Choosing N-representability conditions beyond P, Q and G: 8 electrons in 7 orbitals of the formamidinium ion with its C–N3 bond stretched to 2.25 Å

The formamidinium ion (CH₅N₂⁺, SMILES NC=[NH2+], with its heavy atoms numbered from the left), with its C–N3 bond stretched from 1.30 to 2.25 Å. Bond lengths in Å: N1–C 1.30; C–H6 1.09. We keep 8 electrons in 7 localized RHF/cc-pVDZ orbitals, and freeze the other 16. Filled in the mean field: 1 = σ(C–H6), 2 = π(N1–C), 3 = σ(C–N3), 4 = p(N3). Empty: 5 = σ*(C–N3), 6 = π*(N1–C), 7 = σ*(C–H6).

H = Σ h_pq E_pq + ½ Σ (pq|rs)(E_pq E_rs − δ_qr E_ps), where E_pq = a_p†a_q + b_p†b_q, and a and b annihilate up and down electrons. Our bounds are for this finite model, defined by these rounded integrals, with h_pq = h_qp, (pq|rs) = (qp|rs) = (rs|pq) and all others zero. Repulsion integrals under 10 were replaced by their mean field. All energies are in millihartree.
h11 = −3504, h22 = −2914, h33 = −3262, h44 = −2788, h55 = −3074, h66 = −2951, h77 = −2503, h13 = −103, h15 = −40, h17 = −325, h24 = −13, h26 = 264, h35 = −116, h37 = 23, h46 = 36, h57 = −1
(11|11) = 727, (11|22) = 339, (11|33) = 359, (11|44) = 199, (11|55) = 336, (11|66) = 469, (11|77) = 648, (22|22) = 554, (22|33) = 290, (22|44) = 176, (22|55) = 276, (22|66) = 470, (22|77) = 327, (33|33) = 499, (33|44) = 394, (33|55) = 498, (33|66) = 384, (33|77) = 345, (44|44) = 654, (44|55) = 497, (44|66) = 214, (44|77) = 192, (55|55) = 568, (55|66) = 359, (55|77) = 323, (66|66) = 541, (66|77) = 438, (77|77) = 643
(12|12) = 11, (13|13) = 19, (15|15) = 18, (16|16) = 43, (17|17) = 149, (26|26) = 126, (34|34) = 17, (35|35) = 174, (36|36) = 26, (37|37) = 19, (45|45) = 25, (56|56) = 18, (57|57) = 15, (67|67) = 24
(11|15) = −23, (11|17) = 28, (11|26) = −97, (11|35) = 121, (11|37) = 35, (11|46) = −19, (22|15) = −10, (22|17) = 59, (22|26) = 86, (22|35) = 84, (22|37) = −15, (22|46) = −20, (22|57) = −25, (33|13) = 29, (33|15) = 27, (33|17) = 69, (33|26) = −69, (33|35) = 26, (33|37) = −14, (44|15) = 21, (44|17) = 20, (44|26) = −25, (44|35) = −160, (44|37) = −13, (44|46) = 44, (55|13) = 20, (55|15) = 25, (55|17) = 67, (55|26) = −60, (55|35) = −54, (55|37) = −16, (55|46) = 16, (66|13) = 16, (66|17) = 103, (66|26) = −40, (66|35) = 127, (66|46) = −23, (66|57) = −20, (77|13) = −13, (77|15) = −22, (77|17) = −15, (77|26) = −85, (77|35) = 115, (77|37) = 31, (77|46) = −18
(12|16) = −21, (12|67) = −14, (13|15) = 17, (13|17) = 22, (13|26) = −10, (13|35) = 14, (15|17) = 11, (16|27) = −13, (16|36) = 19, (16|56) = 13, (16|67) = 28, (17|26) = −32, (17|35) = 40, (17|37) = −19, (17|57) = −17, (23|36) = −12, (23|56) = −10, (26|35) = −34, (27|67) = −11, (34|45) = −18, (35|46) = −26, (35|57) = −15, (36|56) = 21, (36|67) = 11, (37|57) = 15

How cheaply can we bound the energy E of the lowest singlet to within 1? The variational 2-RDM (two-electron reduced density matrix) lower bound, or bootstrap, is a semidefinite program. Its unknowns are the one- and two-body moments (expectation values), and it minimizes ⟨H⟩ under conditions that the true state meets. The moments that it finds, the minimizer, need not be those of any state. They can be taken real, and averaged over spin rotations and the changes of orbitals' signs that leave H unchanged. We start with the sum rules ⟨N⟩ = 8, ⟨E_pq N⟩ = 8⟨E_pq⟩ and ⟨S²⟩ = 0, and with ⟨O†O⟩ ≥ 0 for every O that removes two electrons (the P condition), adds two (Q) or moves one (G). At each step we try further conditions, going on to larger ones, up to a limit, if none gains much. We shortlist them by their results, and from that list keep the cheapest that meets the target, or else the cheapest that gains at least two thirds as much as the best.

For orbital 1, say, α1 = a1†a1, β1 = b1†b1, α1′ = 1 − α1, n1 = E11, m1 = 2 − n1, S1 is its spin, and z1, s1 and d1 project on zero, single and double occupation. A configuration lists the number of electrons in each orbital. The upper bound comes from a trial state, here the lowest singlet eigenvector, at −15660.28. Its main configurations, with their weights rounded down, are 2222000 86.9%, 2202200 4.6%, 2022020 2.1%, 2221010 1.7%, 2211110 1.4%, 0222002 0.58%. Numbers are computed in floating point unless they are called proved. Proved bounds are rounded outwards. Unproved energies and gains can be off by 1 in their last digit, as we round them so that they add up. Working uses the printed numbers, an expectation value given without working uses the unrounded moments, and a 0 may be a small number rounded.

Step 1. P, Q and G give −15673.31, which leaves a gap of 13.03. We show a few of the moments, rounded, in units of 10⁻⁴. We mostly pick ones that differ a lot from the trial state's, or that a test below depends on.
moment | meaning | trial state | minimizer
d7 | σ*(C–H6) doubly occupied | 72 | 110
m4 | holes in p(N3) | 382 | 867
m1n6 | holes in σ(C–H6) times electrons in π*(N1–C) | 74 | 355
m1n7 | holes in σ(C–H6) times electrons in σ*(C–H6) | 308 | 458
S4·S6 | spin correlation of p(N3) and π*(N1–C) | −246 | −502
S6·S7 | spin correlation of π*(N1–C) and σ*(C–H6) | −11 | −33
E53 | an electron from σ(C–N3) to σ*(C–N3) | −1042 | −1110
Against the trial state, the minimizer changes the terms of H that move no electrons by +26.4. Among the others, it saves most on moving an electron from σ(C–N3) to σ*(C–N3) (−15.2), then two electrons from σ(C–N3) and p(N3) to σ*(C–N3) and π*(N1–C) (−5.6).
With K = n5 + n6 + n7 electrons excited, ⟨K(K − 1)⟩/⟨K⟩ would be 1 for double excitations alone. It is 0.99 in the trial state and 1.44 in the minimizer, whose excitations come in larger bunches.

To find the numbered tests, we scan thousands of simple inequalities at the minimizer, and pick a few that it breaks, favouring short ones with a large estimated gain.

(1) W = S6·S7 − S2·S7 vanishes unless σ*(C–H6) has an unpaired electron. If only orbital 6 has one too, W ≥ −¾, and if only 2 has, W ≥ −¼. If both have, W is 0 in the quartet and ±½√3 in the doublets. So, rounding down, W ≥ −⅞ s7.
⟨⅞ s7 + S6·S7 − S2·S7⟩ = ⅞(26) + (−33) − 11 = −21.25, which is impossible. The trial state gives 16.4. Mixing in 21.25/37.65 ≈ 56% of the trial state would repair it, so alone it can close at most that much of the gap.

(2) The spin of π*(N1–C) can couple to σ*(C–H6) only while that holds one electron, and S6·S7 is −¾ in a singlet and ¼ in a triplet. So S6·S7 ≥ −¾ s7.
⟨¾ s7 + S6·S7⟩ = ¾(26) + (−33) = −13.5, which is impossible. The trial state gives 14.4. So alone it can close at most 13.5/27.9 ≈ 48% of the gap.

(3) An odd number of electrons in σ(C–H6), π*(N1–C) and σ*(C–H6) leaves a net spin. With Y = m1 − n6 − n7 + 1 and T = S1 + S6 + S7, Y + 2Tz is odd, so its square is at least 1, and averaging over rotations gives 3Y² + 4T² ≥ 3.
⟨Y²⟩ = ⟨1 + 3 m1 − n6 − n7 + 2 z1 + 2 d6 + 2 d7 − 2 m1n6 − 2 m1n7 + 2 n6n7⟩ = 10000 + 3(259) − 1359 − 247 + 2(120) + 2(325) + 2(110) − 2(355) − 2(458) + 2(238) = 9131
⟨T²⟩ = ⟨¾ s1 + ¾ s6 + ¾ s7 + 2 S1·S6 + 2 S1·S7 + 2 S6·S7⟩ = ¾(19) + ¾(708) + ¾(26) + 2(7) + 2(−9) + 2(−33) ≈ 495
⟨3Y² + 4T² − 3⟩ = 3(9131) + 4(495) − 30000 = −627, which is impossible. The trial state gives 106. So alone it can close at most 627/733 ≈ 86% of the gap.

Erdahl's T1 condition is ⟨O†O + OO†⟩ ≥ 0 for any sum O of products of three annihilators. The three-body terms cancel. T2 is like T1, but for products of a creator followed by two annihilators. T2′ extends T2 by letting each of its two squares add its own single annihilators, on any of the same orbitals, to O. Braces limit O to some orbitals. Three sets in braces give the orbitals for each of O's three factors. Doublet or quartet limits O to that spin. We can ask that a few orbitals have a positive reduced density matrix, with only the electron numbers and spins that the other orbitals can complete. Its higher moments are new unknowns, shared with any other condition on those orbitals.
A condition's cost is its number of Lagrange multipliers: one for an equation or inequality, and r(r + 1)/2 for each spin block with r rows, which makes 3724 for P, Q and G. Its least eigenvalue is that of its matrix at the current minimizer, in the moments' units, with a row for each distinct product of operators. Its gain is the rise in the bound when we add it and solve again. A density matrix has a row for each allowed state. Higher moments are chosen to make the least eigenvalue as large as possible, even where kept conditions share them.
To search for good orbitals for a type of condition, we estimate the gains of many choices, solve with up to three of the most promising, and list the best. Other candidates may just take the orbitals of a numbered test. In all we solve with 18 conditions, and list 10.
condition | cost | least eigenvalue | gain
(2) alone | 1 | – | 0.04
(3) alone | 1 | – | 0.24
(1) alone | 1 | – | 0.07
density matrix of {6,7} | 15 | −2.3 | 0.04
T2 on {6,7} | 39 | −9.1 | 0.04
density matrix of {2,6,7} | 105 | −0.80 | 0.11
quartet T1 on {1,2,3,5,6,7} | 210 | −33 | 0.79
density matrices of {1,2,3}, {1,3,7} and {1,6,7} | 315 | −3.4 | 1.80
T2′ on {1,2,3,4}†{1}{6,7} | 442 | −34 | 0.46
T1 on {3,7}{1,5,6,7}{1,5,6,7} | 451 | −40 | 1.45
We keep the density matrices of {1,2,3}, {1,3,7} and {1,6,7}, and the gap falls to 11.23.

Step 2.
moment | meaning | trial state | minimizer
m4 | holes in p(N3) | 382 | 850
m3n5 | holes in σ(C–N3) times electrons in σ*(C–N3) | 2206 | 2513
m4n5 | holes in p(N3) times electrons in σ*(C–N3) | 245 | 720
S4·S6 | spin correlation of p(N3) and π*(N1–C) | −246 | −498
E53 | an electron from σ(C–N3) to σ*(C–N3) | −1042 | −1088
⟨K(K − 1)⟩/⟨K⟩ is 1.38, against 0.99 in the trial state.

(4) X = m3 + m4 − n5, or 4 less the electrons in σ(C–N3), p(N3) and σ*(C–N3), takes integer values, so X² ≥ X.
⟨X⟩ = ⟨m3 + m4 − n5⟩ = 1460 + 850 − 1654 = 656
⟨X²⟩ = ⟨m3 + m4 + n5 + 2 z3 + 2 z4 + 2 d5 + 2 m3m4 − 2 m3n5 − 2 m4n5⟩ = 1460 + 850 + 1654 + 2(526) + 2(32) + 2(547) + 2(437) − 2(2513) − 2(720) = 582
⟨½X(X − 1)⟩ = ½(582) − ½(656) = −37, which is impossible. The trial state gives 12.3.

(5) This tests the amplitude for moving an electron from π(N1–C) to p(N3) with the T2 operators u = b6†a4a6, v = b3†a3a4 and w = b6†a2a6, writing (u,v) for ⟨u†v + vu†⟩.
(u,u) = ⟨α4α6β6′ + α4′α6′β6⟩ = ⟨½ n6 − d6 + ⅔ S4·S6⟩ = ½(1319) − 314 + ⅔(−498) = 13.5
(v,v) = ⟨α3β3′α4 + α3′β3α4′⟩ = ⟨½ m3 − z3 + ⅔ S3·S4⟩ = ½(1460) − 526 + ⅔(−104) ≈ 135
(w,w) = ⟨α2α6β6′ + α2′α6′β6⟩ = ⟨½ n6 − d6 + ⅔ S2·S6⟩ = ½(1319) − 314 + ⅔(−51) = 311.5
(u,v) = ⟨a3†b6†b3a6⟩ = ⟨−⅔ S3·S6⟩ = −⅔(111) = −74
(u,w) = ⟨a4†a2α6 − a4†a2β6⟩ = ⟨−⅙ E42n6 − ⅓ E62E46⟩ = −⅙(−88) − ⅓(365) = −107
(v,w) = 0
For O = 3u + v + w, (O,O) = 9(13.5) + 135 + 311.5 + 6(−74) + 6(−107) + 2(0) = −518, which is impossible. The trial state gives 194.

We solve with 19 conditions, and list 10.
condition | cost | least eigenvalue | gain
(5) with any coefficients | 6 | −48 | 0.25
(4) for every choice of orbitals | 35 | – | 0.08
density matrix of {3,4,5} | 105 | −4.2 | 1.69
quartet T1 on {1,2,3,5,6,7} | 210 | −18 | 0.28
T2′ on {2,6}†{2,4}{3,5} | 387 | −81 | 0.52
density matrices of {1,3,5}, {2,3,5}, {3,4,5} and {3,5,6} | 420 | −6.1 | 2.30
T2 on {2,3,5} | 423 | −41 | 0.22
T1 on {1,6}{2,6}{1,3,5,6,7} | 433 | −81 | 1.17
quartet T2 on {1,2,3,6}†{2,4,5,6}{3,4,5,6} | 820 | −79 | 1.36
T1 on {1,2,3,5,6} | 875 | −90 | 1.34
We keep the density matrix of {3,4,5}, and the gap falls to 9.54.

Step 3.
moment | meaning | trial state | minimizer
m4 | holes in p(N3) | 382 | 711
m2m3 | holes in π(N1–C) times holes in σ(C–N3) | 105 | 334
m2n6 | holes in π(N1–C) times electrons in π*(N1–C) | 1047 | 1253
S4·S6 | spin correlation of p(N3) and π*(N1–C) | −246 | −427
E53 | an electron from σ(C–N3) to σ*(C–N3) | −1042 | −1164
⟨K(K − 1)⟩/⟨K⟩ is 1.36, against 0.99 in the trial state.

(6) This tests the amplitude for moving two electrons from σ(C–N3) and p(N3) to σ*(C–N3) and π*(N1–C) with the T2 operators u = a3†a2a6, v = b5†a2b6, w = a5†a2a4 and x = b5†a6b6.
(u,u) = ⟨α2α3′α6 + α2′α3α6′⟩ = ⟨½ m2 − ¼ m2m3 − ¼ m2n6 + ¼ m3n6 − ⅓ S2·S3 + ⅓ S2·S6 − ⅓ S3·S6⟩ = 51
(v,v) = ⟨α2β5′β6 + α2′β5β6′⟩ = ⟨½ n6 + ¼ m2n5 − ¼ m2n6 − ¼ n5n6 + ⅓ S2·S5 − ⅓ S2·S6 − ⅓ S5·S6⟩ = 253
(w,w) = ⟨α2α4α5′ + α2′α4′α5⟩ = ⟨1 − ½ m2 − ½ m4 − ½ n5 + ¼ m2m4 + ¼ m2n5 + ¼ m4n5 + ⅓ S2·S4 − ⅓ S2·S5 − ⅓ S4·S5⟩ = 8773
(x,x) = ⟨β5′α6β6 + β5α6′β6′⟩ = ⟨½ n5 + d6 − ½ n5n6⟩ = 724
(u,v) = ⟨a6†b5†b6a3⟩ = ⟨⅙ E53n6 + ⅓ E63E56⟩ = −64
(u,w) = ⟨−a5†a6†a4a3⟩ = ⟨−⅙ E53E64 + ⅙ E63E54⟩ = −674
(u,x) = ⟨−a3†b6†b5a2⟩ = ⟨−⅓ E32E65 − ⅙ E62E35⟩ = −106
(v,w) = ⟨a5†b6†b5a4⟩ = ⟨⅙ E64n5 + ⅓ E54E65⟩ = −3
(v,x) = ⟨−a6†a2β5 + a6†a2β6⟩ = ⟨½ E62n6 − ⅓ E62n5 − ⅙ E52E65⟩ = 104
(w,x) = 0
For O = 13u + 2v + w + x, (O,O) = 169(51) + 4(253) + 8773 + 724 + 52(−64) + 26(−674) + 26(−106) + 4(−3) + 4(104) + 2(0) = −4076, which is impossible. The trial state gives 2876. So alone it can close at most 4076/6952 ≈ 59% of the gap.

A triangle inequality says that the probabilities of an occupation pattern on three spin orbitals and of its opposite have a nonnegative sum.
We solve with 24 conditions, and list 11.
condition | cost | least eigenvalue | gain
(6) alone | 1 | – | 0.28
T2 on {1,2} | 39 | 19 | 0.00
quartet T2 on {2,3,5,6} | 300 | −60 | 0.54
T2′ on {2,6}†{2,6}{3,5} | 336 | −59 | 0.25
quartet T1 | 630 | −19 | 0.52
all triangle inequalities | 728 | −7.8 | 0.03
T1 on {1,7}{1,2,3,7}{1,3,5,6,7} | 925 | −38 | 1.35
quartet T2 on {1,2,3,5,7} | 1275 | −46 | 1.44
density matrices of {1,2,6,7} and {2,3,5,6} | 1804 | −2.1 | 2.77
T1 on {1,2,3,5,6,7} | 2695 | −80 | 3.53
quartet T2 on {1,2,3,5,6}†{1,3,4,5,6}{2,3,4,5,6} | 2850 | −81 | 2.12
We keep the density matrices of {1,2,6,7} and {2,3,5,6}, and the gap falls to 6.77.

Step 4.
moment | meaning | trial state | minimizer
m4 | holes in p(N3) | 382 | 684
n6 | electrons in π*(N1–C) | 936 | 1204
S4·S6 | spin correlation of p(N3) and π*(N1–C) | −246 | −408
E53 | an electron from σ(C–N3) to σ*(C–N3) | −1042 | −1161
E53E64 | electrons from σ(C–N3) to σ*(C–N3) and from p(N3) to π*(N1–C) | 2310 | 3012
Against the trial state, the minimizer changes the terms of H that move no electrons by +17.8. Among the others, it saves most on moving an electron from σ(C–N3) to σ*(C–N3) (−7.9), then two electrons from σ(C–N3) and p(N3) to σ*(C–N3) and π*(N1–C) (−3.7).
⟨K(K − 1)⟩/⟨K⟩ is 1.21, against 0.99 in the trial state.

We solve with 13 conditions, and list 7.
condition | cost | least eigenvalue | gain
density matrices of {1,2,4}, {1,3,5}, {1,4,7} and {1,5,7} | 420 | −1.2 | 0.59
T2 on {1,5,7} | 423 | −5.7 | 0.01
T2′ on {2,4}†{1,3}{1,5,7} | 650 | −11 | 0.09
T1 on {1,2,3,5,6,7} | 2695 | −29 | 1.61
quartet T2 on {1,2,3,4,6}†{1,3,4,5,6,7}{2,3,4,5,6,7} | 5565 | −38 | 1.63
all of T1 | 6958 | −46 | 2.58
T2′ on {1,3,4,5,6}†{1,6}{1,3,4,5,6,7} | 7363 | −39 | 0.51
We keep all of T1, and the gap falls to 4.19.

Step 5.
moment | meaning | trial state | minimizer
m4 | holes in p(N3) | 382 | 595
n6 | electrons in π*(N1–C) | 936 | 1125
S4·S6 | spin correlation of p(N3) and π*(N1–C) | −246 | −360
E53 | an electron from σ(C–N3) to σ*(C–N3) | −1042 | −1141
E53E64 | electrons from σ(C–N3) to σ*(C–N3) and from p(N3) to π*(N1–C) | 2310 | 2841

We solve with 14 conditions, and list 10.
condition | cost | least eigenvalue | gain
all triangle inequalities | 728 | 5.1 | 0.00
T2′ on {1,2,3,4,5,6}†{5,6}{5,6,7} | 2124 | −23 | 0.47
T2 on {1,3,5,7} | 2380 | −0.84 | 0.00
quartet T2 on {1,2,3,5,6,7} | 4095 | −7.2 | 0.17
quartet T2 on {1,2,3,4,6}†{1,3,4,5,6,7}{2,3,4,5,6,7} | 5565 | −12 | 0.26
quartet T2 on {1,2,3,5,6,7}†{1,3,4,5,6,7}{2,3,4,5,6,7} | 8001 | −11 | 0.40
T2′ on {1,3,5,6,7} | 10455 | −16 | 0.43
quartet T2 | 10878 | −14 | 0.54
T2′ on {1,2,3,4,5}†{1,4,5,6}{2,3,5,6,7} | 22570 | −48 | 1.34
T2 on {1,2,3,4,5,6} | 27531 | −28 | 0.76
We keep T2′ on {1,2,3,4,5}†{1,4,5,6}{2,3,5,6,7}, and the gap falls to 2.85.

Step 6.
moment | meaning | trial state | minimizer
m4 | holes in p(N3) | 382 | 519
n6 | electrons in π*(N1–C) | 936 | 1062
S4·S6 | spin correlation of p(N3) and π*(N1–C) | −246 | −320
E53 | an electron from σ(C–N3) to σ*(C–N3) | −1042 | −1098
E53E64 | electrons from σ(C–N3) to σ*(C–N3) and from p(N3) to π*(N1–C) | 2310 | 2591

condition | cost | least eigenvalue | gain
T2 on {1,2,3,5,6,7} | 27531 | −6.4 | 0.24
T2 on {1,2,3,4,5,6} | 27531 | −6.2 | 0.11
T2′ on {1,2,3,4,5,7}†{3,5,6,7}{1,2,3,4,5,6,7} | 38271 | −17 | 1.14
The last addition has cut the gain of T2 on {1,2,3,4,5,6} from 0.76 to 0.11. We keep T2′ on {1,2,3,4,5,7}†{3,5,6,7}{1,2,3,4,5,6,7}, and the gap falls to 1.71.

We stop here, as the conditions have grown too costly.

These six additions cost 70023, and fall short of the target. Leaving out each addition in turn would lose 0.01, 0.12, 0.01, 0.27, 0.00 and 1.14. For comparison, P, Q and G would leave 5.76 with all of T1 at a cost of 6958, or 0.83 with all of T2′ at a cost of 74781.

For the conditions that we kept, the Lagrange multipliers write H as a constant plus terms with nonnegative expectation values (a sum-of-squares certificate, too long to print). Rounding them and the trial state, checking in exact arithmetic and rounding the result outwards proves −15662.00 ≤ E ≤ −15660.27.
Evaluating the certificate in the trial state shows where the remaining gap is, rounded so as to add up: 0.01 in P, 0.05 in Q, 0.44 in G, 0.02 in the density matrices of {1,2,3}, {1,3,7} and {1,6,7}, 0.27 in the density matrix of {3,4,5}, 0.03 in the density matrices of {1,2,6,7} and {2,3,5,6}, 0.12 in all of T1 and 0.77 in T2′ on {1,2,3,4,5,7}†{3,5,6,7}{1,2,3,4,5,6,7}. The other condition has under 0.01.